Extinction rate of a population with splitting, pair annihilation and gap filling

Each site of an infinite chain is empty (0) or holds a particle (1). Strings of adjacent sites change as follows:
1 → 0 at rate 1
010 → 101 at rate 1.5
11 → 00 at rate 1.5
101 → 111 at rate 0.5
Bound the gap α above the empty state: the supremum of the rates at which the mean particle number decays exponentially from every finite start.

Bounds are rounded outwards (lower ones down, upper ones up). The percentage width comes from the printed bounds.

Let [w] count the occurrences of a pattern w, with * for any site, and let a prime denote the expected rate of change. Empty sites can be eliminated, as in [10] = [1] − [11]. Then
[1]′ = 0.5[1] − 6[11] + 0.5[1*1] + [111]
[11]′ = −3.5[11] + 4[1*1] − 7[111] − 1.5[1*11] − 1.5[11*1] + 3[1111]
[1*1]′ = 1.5[1] − 3[11] − 5[1*1] + 1.5[111] + 3[1**1] − [1*11] − [11*1] − 4[1111] − 1.5[1**11] + 1.5[1*111] − 1.5[11**1] + 1.5[111*1]
[111]′ = 0.5[1*1] − 6.5[111] + 2[1*11] + 2[11*1] − 7[1111] − 3[11*11] + 3[11111]

Lower bounds. These equations need not close. It is enough to find a combination F, at least a multiple of the particle number, with F′ ≤ −γF in every finite configuration; then α ≥ γ.
- F = [1] has F′ = 0.5[1] − 6[11] + 0.5[1*1] + [111]. On the configurations 1, 11, 101, 111, 1001, 1011, 1101, 1111, −F′/F is −0.50, 2.50, −0.75, 3.00, −0.50, 1.33, 1.33, 3.25. In general −F′ + F = 5[11] + 0.5[001] + 1.5[011] ≥ 0, which does not show decay.
- F = 2[1] − [11] = [1] + [01] has F′ = [1] − 8.5[11] − 3[1*1] + 9[111] + 1.5[1*11] + 1.5[11*1] − 3[1111]. On the configurations 1, 11, 101, 111, 1001, 1011, 1101, 1111, −F′/F is −0.50, 2.17, 0.25, 2.00, −0.50, 1.40, 1.40, 1.90. In general −F′ + 0.5F = 2[11] + 4.5[011] + 1.5[101] + 1.5[0011] + 1.5[0101] ≥ 0, which does not show decay.
- F = 12[1] − 9[11] − 5[1*1] + 6[111] = 4[1] + 2[01] + 5[001] + [010] has F′ = −1.5[1] − 25.5[11] − 2[1*1] + 28.5[111] − 15[1**1] + 30.5[1*11] + 30.5[11*1] − 49[1111] + 7.5[1**11] − 7.5[1*111] + 7.5[11**1] − 18[11*11] − 7.5[111*1] + 18[11111]. On the configurations 1, 11, 101, 111, 1001, 1011, 1101, 1111, −F′/F is 0.13, 1.90, 0.26, 1.53, 0.75, 0.75, 0.75, 1.41. In general −F′ − 0.12F = 0.49[11] + 0.06[001] + 5.34[0011] + 0.47[0110] + 7.5[1001] + 12.84[1100] + 2.53[1111] + 7.5[00011] + 7.5[01001] + 2.66[01010] + 0.34[11011] ≥ 0, so α ≥ 0.12.

Upper bounds. Ending the process once its particles span more than 3 sites only speeds the decay. The shapes 1, 11, 101, 111 then have the generator G = [[−2.5,0,1.5,0], [2,−3.5,0,0], [2,0,−5.5,0.5], [3,2,1,−6]]. The vector f = (29, 29, 19, 36) has −Gf = (44, 43.5, 28.5, 52) ≤ 1.52f, so α ≤ 1.52. Widths 2, 4, 6, 9, 12 with f optimized give 2.50, 0.916, 0.651, 0.563, 0.538 (the last in 5 s).

An F with F′ ≥ −γF likewise gives α ≤ γ. Linear programs over the patterns up to each length, verified in integers, give:
length | α ≥ | α ≤ | seconds
1 | fails (≈ −1.0) | 4.00 | 0.2
2 | fails (≈ −0.50) | 2.10 | 0.2
3 | 0.154 | 1.59 | 0.2
4 | 0.246 | 1.16 | 0.3
5 | 0.469 | 0.869 | 0.4
6 | 0.503 | 0.706 | 0.8
8 | 0.523 | 0.588 | 14

So 0.523 ≤ α ≤ 0.538, a width of 2.8% of the upper bound. Of the lengths tried, 3 is the first to prove exponential extinction.